Three charges in a plane, odd under reflection: a lower bound from the local energy, built term by term

Particles 1, 2 and 3 move in the xy plane with masses 1, 4 and 0.5 and charges −1, −1 and 1.5, and their centre of mass is at rest. The distances of 1 and 2 from 3 are a and b, and from each other u. Throughout, ∇² stands for Σ∇ᵢ²/mᵢ and ∇f·∇g for Σ∇ᵢf·∇ᵢg/mᵢ, summed over the moving particles. E is the lowest level with orbital angular momentum 0 whose spatial wave function is odd under y → −y. In units with ħ = 1, in which the Coulomb energy of unit charges at unit distance is 1,
  H = −∇²/2 + V, with V = −3/(2a) − 3/(2b) + 1/u.
A large variational calculation gives E ≈ −0.265360 (computed), and the continuum for this symmetry starts at −2/9 (the symmetry rules out s orbitals). The task is to prove a lower bound without a basis set.

The configurations are |a − b| ≤ u ≤ a + b. The cosines of the triangle's angles at 1, 2 and 3 are c₁ = (a² + u² − b²)/(2au), c₂ = (b² + u² − a²)/(2bu) and c = (a² + b² − u²)/(2ab). The Cartesian coordinates x₁, y₁, x₂, y₂ are measured from 3. The lowest state is unique and has no nodes beyond those that its symmetry forces, so it is χ times a function of a, b and u, where χ = x₁y₂ − y₁x₂. As ∇²χ = 0, ∇²(χf) = χΔf, where Δf = ∇²f + 2∇χ·∇f/χ. Then
  |∇a|² = 3, |∇b|² = 9/4, |∇u|² = 5/4, ∇a·∇b = 2c, ∇a·∇u = c₁, ∇b·∇u = c₂/4, Δa = 9/a, Δb = 27/(4b), Δu = 15/(4u).

The local energy of φ = χ exp(−S) is
  W = Hφ/φ = V + ΔS/2 − |∇S|²/2.
For any state ψ of this form, integration by parts gives ⟨ψ|H − W|ψ⟩ = ∫|∇ψ − ψ∇φ/φ|²/2 ≥ 0, so E ≥ inf W (Barta's inequality). Here S must be finite inside the region. It may have cusps, but no kink across a surface, which would add a delta function to W. W is concave in the coefficients of S, so optimizing them is a convex problem with one constraint for each configuration, and only a few constraints are active. Adding a multiple of f to S changes W at the rate Δf/2 − ∇S·∇f. It can raise the best bound by at most its coefficient times the sum of these rates, weighted by the active constraints' Lagrange multipliers. Limits are for ε → 0⁺. Where W diverges, the constraint is that its leading coefficient is not negative, and the rates are those of that coefficient. The rates use the printed coefficients. Multipliers and optimized values are only computed. The multipliers add up to 1, apart from those where W diverges, and negligible ones are left out. “Proved” means that W ≥ the bound, with its denominators cleared, was verified rigorously for all configurations by Bernstein subdivision. Proved bounds are rounded down, and the gaps and their percentages come from the bounds and E as printed.

Start with S = αa + βb + γu, for which
  W = 3(3α − 1)/(2a) + 3(9β − 4)/(8b) + (15γ + 8)/(8u) − 3α²/2 − 9β²/8 − 5γ²/8 − 2αβc − αγc₁ − βγc₂/4.
With γ = 0, β = 0.45 and α = 0.334, E ≥ −0.7 is proved, which leaves a gap of 0.43 to the computed E.
At the optimum, the active constraints are:
  (1) a = 1/ε + 5, b = 5, u = 1/ε (particle 1 far away, in line on the same side of 3): W → −3α²/2 − 2αβ − αγ − 9β²/8 + βγ/4 − 5γ²/8 + 27β/40 − 3/10, multiplier 0.5
  (2) a = 5, b = 1/ε + 5, u = 1/ε (particle 2 far away, in line on the same side of 3): W → −3α²/2 − 2αβ + αγ − 9β²/8 − βγ/4 − 5γ²/8 + 9α/10 − 3/10, multiplier 0.5
  (3) a = 5 + ε, b = ε, u = 5 (particle 2 at 3, in line on the same side of 3): εW → 27β/8 − 3/2, multiplier 0.39
  (4) a = ε, b = 5 + ε, u = 5 (particle 1 at 3, in line on the same side of 3): εW → 9α/2 − 3/2, multiplier 0.32
Constraint (1) lies on a = 1/ε + ℓ, b = ℓ, u = 1/ε for some ℓ, where
  W → 3(9β − 4)/(8ℓ) − 3(α + 2β/3 + γ/3)²/2 − 11(β − γ)²/24.

Each new term comes from a scan of simple ones, with constants sized from the variational wave function. Every candidate in turn is added, with all the coefficients roughly optimized, and one is picked by how much of the gap it closes, with a penalty for a long Δf. The other candidates shown are sampled afterwards, favouring those that gain, but leaving out any that beat it or nearly tie. Pairs of the candidates shown are tried too, though some may be skipped. A pair is kept only if it looks clearly better than those tried that include the term picked and have no tiny coefficient. The search also tries dropping a term that it added earlier, or changing any constant in it. These tries are reported only when they are adopted.

Round 1. About 180 candidates are tried for a term δf, including these:
  f = a²/(b + u), Δf = 24/(b + u) − 27a²/(4b(b + u)²) − 15a²/(4u(b + u)²) − 4a(2c + c₁)/(b + u)² + a²(7 + c₂)/(b + u)³.
  f = b²/(a + u), Δf = 18/(a + u) − 9b²/(a(a + u)²) − 15b²/(4u(a + u)²) − b(8c + c₂)/(a + u)² + b²(17 + 8c₁)/(2(a + u)³).
  f = u²/(30 + u), Δf = 10/(30 + u) − 35u/(4(30 + u)²) + 5u²/(2(30 + u)³).
  f = u²/(10 + u), Δf = 10/(10 + u) − 35u/(4(10 + u)²) + 5u²/(2(10 + u)³).
One more from the sample is left out, because its weighted sum of rates is unreliable.
With all the coefficients optimized again:
  f | rates at (1), (2), (3), (4) | weighted sum | best δ | bound
  a²/(b + u) | −2.6, 0, −3.4, 0 | −2.6 | −0.087 | −0.56
  b²/(a + u) | 0, −2.6, 0, −4.5 | −2.7 | −0.057 | −0.61
  u²/(30 + u) | −0.22, 0.22, 0, 0 | 0 | no gain (meaning under about 1% of what is left to gain)
  u²/(10 + u) | −0.22, 0.22, 0, 0 | 0 | no gain
Keep a²/(b + u), so that S = αa + βb + γu + δa²/(b + u).
With δ = −0.09, γ = 0.3, β = 0.38 and α = 0.334, E ≥ −0.57 is proved, which leaves a gap of 0.30.
At the optimum, the active constraints are:
  (1) a = 1/ε, b = 1/ε² + 1/ε, u = 1/ε² (both far away, in line on the same side of 3): W → −3α²/2 − 2αβ + αγ − 9β²/8 − βγ/4 − 5γ²/8, multiplier 1
  (2) a = ε, b = 5 + ε, u = 5 (particle 1 at 3, in line on the same side of 3): εW → 9α/2 − 3/2, multiplier 0.24
  (3) a = ε, b = 0.173ε, u = 1.173ε (both at 3, in line on opposite sides of 3): the coefficient of 1/ε in W, multiplier 0.081

Round 2. About 180 candidates are tried for a term ηf, including these:
  f = ln(50 + a² + u²), Δf = (1700 + 18a² + 4b² + 25u²)/(50 + a² + u²)².
  f = bu/(5 + b + u)², Δf = 15b/(4u(5 + b + u)²) + 27u/(4b(5 + b + u)²) + c₂/(2(5 + b + u)²) − b(25 + 2c₂)/(2(5 + b + u)³) − u(45 + 2c₂)/(2(5 + b + u)³) + 3bu(7 + c₂)/(5 + b + u)⁴.
  f = ln(20 + b), Δf = 27/(4b(20 + b)) − 9/(4(20 + b)²).
  f = 1/(10 + b + u), Δf = −27/(4b(10 + b + u)²) − 15/(4u(10 + b + u)²) + (7 + c₂)/(10 + b + u)³.
One more from the sample is left out, because its weighted sum of rates is unreliable.
With all the coefficients optimized again:
  f | rates at (1), (2), (3) | weighted sum | best η | bound
  ln(50 + a² + u²) | 0, 0, 0 | 0 | no gain
  bu/(5 + b + u)² | 0, 0, 0 | 0 | no gain
  ln(20 + b) | 0, 0, 0.98 | 0.079 | 10 | −0.335
  1/(10 + b + u) | 0, 0, −0.21 | −0.017 | −49 | −0.403
Keep ln(20 + b), so that S = αa + βb + γu + δa²/(b + u) + η ln(20 + b).
With η = 10, δ = −0.17, γ = 0.1, β = −0.08 and α = 0.387, E ≥ −0.337 is proved, which leaves a gap of 0.072.
At the optimum, the active constraints are:
  (1) a = 15.85, b = 3.71, u = 14.86 (68° apart as seen from 3): multiplier 0.66
  (2) a = 1.9, b = 8, u = 6.1 (in line on the same side of 3): multiplier 0.28
  (3) a = 1/ε, b = 1/ε², u = 1/ε² + 1/ε (both far away, in line on opposite sides of 3): W → −3α²/2 + 2αβ − αγ − 9β²/8 − βγ/4 − 5γ²/8, multiplier 0.06
  (4) a = ε, b = 0.5ε, u = 1.5ε (both at 3, in line on opposite sides of 3): εW → 9α/2 + 27β/4 + 5γ/4 + 5δ + 27η/80 − 23/6, multiplier 0.047

Round 3. About 170 candidates are tried for a term ζf, including these:
  f = (a − b)²/(3 + u), Δf = 18(a − b)/(a(3 + u)) − 27(a − b)/(2b(3 + u)) + (21 − 16c)/(2(3 + u)) − 15(a − b)²/(4u(3 + u)²) + (a − b)(c₂ − 4c₁)/(3 + u)² + 5(a − b)²/(2(3 + u)³).
  f = au/(50 + a + u)², Δf = 15a/(4u(50 + a + u)²) + 9u/(a(50 + a + u)²) + 2c₁/(50 + a + u)² − a(25 + 8c₁)/(2(50 + a + u)³) − 2u(15 + 2c₁)/(50 + a + u)³ + 3au(17 + 8c₁)/(2(50 + a + u)⁴).
  f = ln(10 + a − b + u), Δf = 9/(a(10 + a − b + u)) − 27/(4b(10 + a − b + u)) + 15/(4u(10 + a − b + u)) − (13 − 8c + 4c₁ − c₂)/(2(10 + a − b + u)²).
  f = au/(5 + a + u)², Δf = 15a/(4u(5 + a + u)²) + 9u/(a(5 + a + u)²) + 2c₁/(5 + a + u)² − a(25 + 8c₁)/(2(5 + a + u)³) − 2u(15 + 2c₁)/(5 + a + u)³ + 3au(17 + 8c₁)/(2(5 + a + u)⁴).
With all the coefficients optimized again:
  f | rates at (1), (2), (3), (4) | weighted sum | best ζ | bound
  (a − b)²/(3 + u) | −0.23, −2.6, 5.2, 0 | −0.57 | −0.032 | −0.322
  au/(50 + a + u)² | −0.0013, 0.0013, 0, 0 | −0.00049 | −5.9 | −0.334
  ln(10 + a − b + u) | −0.019, 0.23, 0, −0.1 | 0.047 | 1.3 | −0.317
  au/(5 + a + u)² | −0.0019, 0.0083, 0, 0 | 0.0011 | no gain
Keep ln(10 + a − b + u), so that S = αa + βb + γu + δa²/(b + u) + η ln(20 + b) + ζ ln(10 + a − b + u).
With ζ = 1.3, η = 9, δ = −0.1, γ = 0.03, β = 0.07 and α = 0.225, E ≥ −0.32 is proved, which leaves a gap of 0.055.
At the optimum, the active constraints are:
  (1) a = 8.97, b = 3.54, u = 8.25 (67° apart as seen from 3): multiplier 0.811
  (2) a = 2.12, b = 7.56, u = 6.76 (60° apart as seen from 3): multiplier 0.18
  (3) a = 1.1, b = 1/ε, u = 1/ε + 1.1 (particle 2 far away, in line on opposite sides of 3): multiplier 0.009
  (4) a = ε, b = 0.28ε, u = 1.28ε (both at 3, in line on opposite sides of 3): the coefficient of 1/ε in W, multiplier 0.018
Constraint (3) lies on a = ℓ, b = 1/ε, u = 1/ε + ℓ for some ℓ, where
  W → 3(3α − 1)/(2ℓ) − 11(β + γ)²/24 + 9ζ/(2ℓ(10 + 2ℓ)) − 6ζ/(10 + 2ℓ)² − 3(α − 2β/3 + γ/3 + 2ζ/(10 + 2ℓ))²/2.

Round 4. About 170 candidates are tried for a term κf, including these:
  f = ab/(10 + a + b + u).
  f = b/(5 + a + u), Δf = 27/(4b(5 + a + u)) − (8c + c₂)/(2(5 + a + u)²) − 9b/(a(5 + a + u)²) − 15b/(4u(5 + a + u)²) + b(17 + 8c₁)/(2(5 + a + u)³).
  f = bu/(5 + b + u), Δf = 15b/(4u(5 + b + u)) + 27u/(4b(5 + b + u)) + c₂/(2(5 + b + u)) − b(25 + 2c₂)/(4(5 + b + u)²) − u(45 + 2c₂)/(4(5 + b + u)²) + bu(7 + c₂)/(5 + b + u)³.
  f = (b − u)²/(10 + b + u)², Δf = 27(b − u)/(2b(10 + b + u)²) − 15(b − u)/(2u(10 + b + u)²) + (7 − c₂)/(10 + b + u)² − 27(b − u)²/(2b(10 + b + u)³) − 15(b − u)²/(2u(10 + b + u)³) − 8(b − u)/(10 + b + u)³ + 3(7 + c₂)(b − u)²/(10 + b + u)⁴.
  f = ln(100 + a² + b²), Δf = (4200 + 22a² + 25b² + 8u²)/(100 + a² + b²)².
  f = ln(50 + a² + b²), Δf = (2100 + 22a² + 25b² + 8u²)/(50 + a² + b²)².
  f = ln(2 + b), Δf = 27/(4b(2 + b)) − 9/(4(2 + b)²).
With all the coefficients optimized again:
  f | rates at (1), (2), (3), (4) | weighted sum | best κ | bound
  ab/(10 + a + b + u) | −0.082, 0.21, 1.4, 0 | −0.016 | no gain
  b/(5 + a + u) | −0.0042, −0.075, 0, 2.4 | 0.026 | 0.52 | −0.312
  bu/(5 + b + u) | −0.13, −0.12, 0.055, 0 | −0.13 | −0.26 | −0.305
  (b − u)²/(10 + b + u)² | 0.013, 0.0032, 0, 0 | 0.011 | 1.5 | −0.306
  ln(100 + a² + b²) | −0.031, −0.0062, 0, 0 | −0.026 | −0.16 | −0.315
  ln(50 + a² + b²) | −0.049, −0.018, 0, 0 | −0.043 | −0.11 | −0.314
  ln(2 + b) | −0.068, −0.068, 0, 6.0 | 0.041 | 0.16 | −0.314
Keep bu/(5 + b + u), so that S = αa + βb + γu + δa²/(b + u) + η ln(20 + b) + ζ ln(10 + a − b + u) + κbu/(5 + b + u).
With κ = −0.25, ζ = 2, η = 9, δ = −0.08, γ = 0, β = 0.17 and α = 0.18, E ≥ −0.306 is proved, which leaves a gap of 0.041.
At the optimum, the active constraints are:
  (1) a = 6.79, b = 2.26, u = 6.53 (74° apart as seen from 3): multiplier 0.509
  (2) a = 3.7, b = 8.8, u = 7.7 (61° apart as seen from 3): multiplier 0.46
  (3) a = 1.4, b = 1/ε, u = 1/ε + 1.4 (particle 2 far away, in line on opposite sides of 3): multiplier 0.03
  (4) a = 1/ε + 0.5, b = 0.5, u = 1/ε (particle 1 far away, in line on the same side of 3): multiplier 0.001

Round 5. About 170 candidates are tried for a term νf, including these:
  f = (u − a)²/(50 + a + u), Δf = −18(u − a)/(a(50 + a + u)) + 15(u − a)/(2u(50 + a + u)) + (17 − 8c₁)/(2(50 + a + u)) − 9(u − a)²/(a(50 + a + u)²) − 15(u − a)²/(4u(50 + a + u)²) + 7(u − a)/(50 + a + u)² + (17 + 8c₁)(u − a)²/(2(50 + a + u)³).
  f = ab/(50 + a + b + u).
  f = b²/(a + u).
  f = u²/(5 + a + b)², Δf = 10/(5 + a + b)² − 18u²/(a(5 + a + b)³) − 27u²/(2b(5 + a + b)³) − 2u(4c₁ + c₂)/(5 + a + b)³ + 3u²(21 + 16c)/(2(5 + a + b)⁴).
  f = (a − b)²/(5 + a + b), Δf = 18(a − b)/(a(5 + a + b)) − 27(a − b)/(2b(5 + a + b)) + (21 − 16c)/(2(5 + a + b)) − 9(a − b)²/(a(5 + a + b)²) − 27(a − b)²/(4b(5 + a + b)²) − 3(a − b)/(5 + a + b)² + (21 + 16c)(a − b)²/(2(5 + a + b)³).
With all the coefficients optimized again:
  f | rates at (1), (2), (3), (4) | weighted sum | best ν | bound
  (u − a)²/(50 + a + u) | 0.036, 0.080, −6.5, 0 | −0.14 | −0.0099 | −0.304
  ab/(50 + a + b + u) | 0.042, −0.015, 1.0, 2.9 | 0.047 | 0.31 | −0.296
  b²/(a + u) | 0.32, −0.68, −0.056, 0 | −0.15 | −0.065 | −0.300
  u²/(5 + a + b)² | 0.0082, 0.032, 0, 0 | 0.019 | 0.52 | −0.298
  (a − b)²/(5 + a + b) | −0.10, −0.058, −5.3, −18 | −0.25 | −0.077 | −0.295
Keep (a − b)²/(5 + a + b), so that S = αa + βb + γu + δa²/(b + u) + η ln(20 + b) + ζ ln(10 + a − b + u) + κbu/(5 + b + u) + ν(a − b)²/(5 + a + b).
With ν = −0.08, κ = −0.48, ζ = 2.4, η = 8, δ = −0.007, γ = 0.06, β = 0.301 and α = 0.094, E ≥ −0.297 is proved, which leaves a gap of 0.032.

So far, S = 0.094a + 0.301b + 0.06u − 0.007a²/(b + u) + 8 ln(20 + b) + 2.4 ln(10 + a − b + u) − 0.48bu/(5 + b + u) − 0.08(a − b)²/(5 + a + b)
gives E ≥ −0.297. The gap is 7.3% of the first one, and 73% of the binding energy. Optimized, all the terms give −0.295, and leaving out one that was added earlier would give:
  without a²/(b + u): −0.296
  without ln(20 + b): −0.48
  without ln(10 + a − b + u): −0.328
  without bu/(5 + b + u): −0.317

The search went further. Those steps are left out, as each gained little or was not proved, but they did lead to a better bound. The best one proved is E ≥ −0.295, which leaves a gap of 0.030, and comes from
  S = 0.064a + 0.326b − 0.3u + 8 ln(20 + b) + 2.7 ln(10 + a − b + u) − 0.49bu/(5 + b + u) − 0.08(a − b)²/(5 + a + b) + 0.36u²/(3 + u).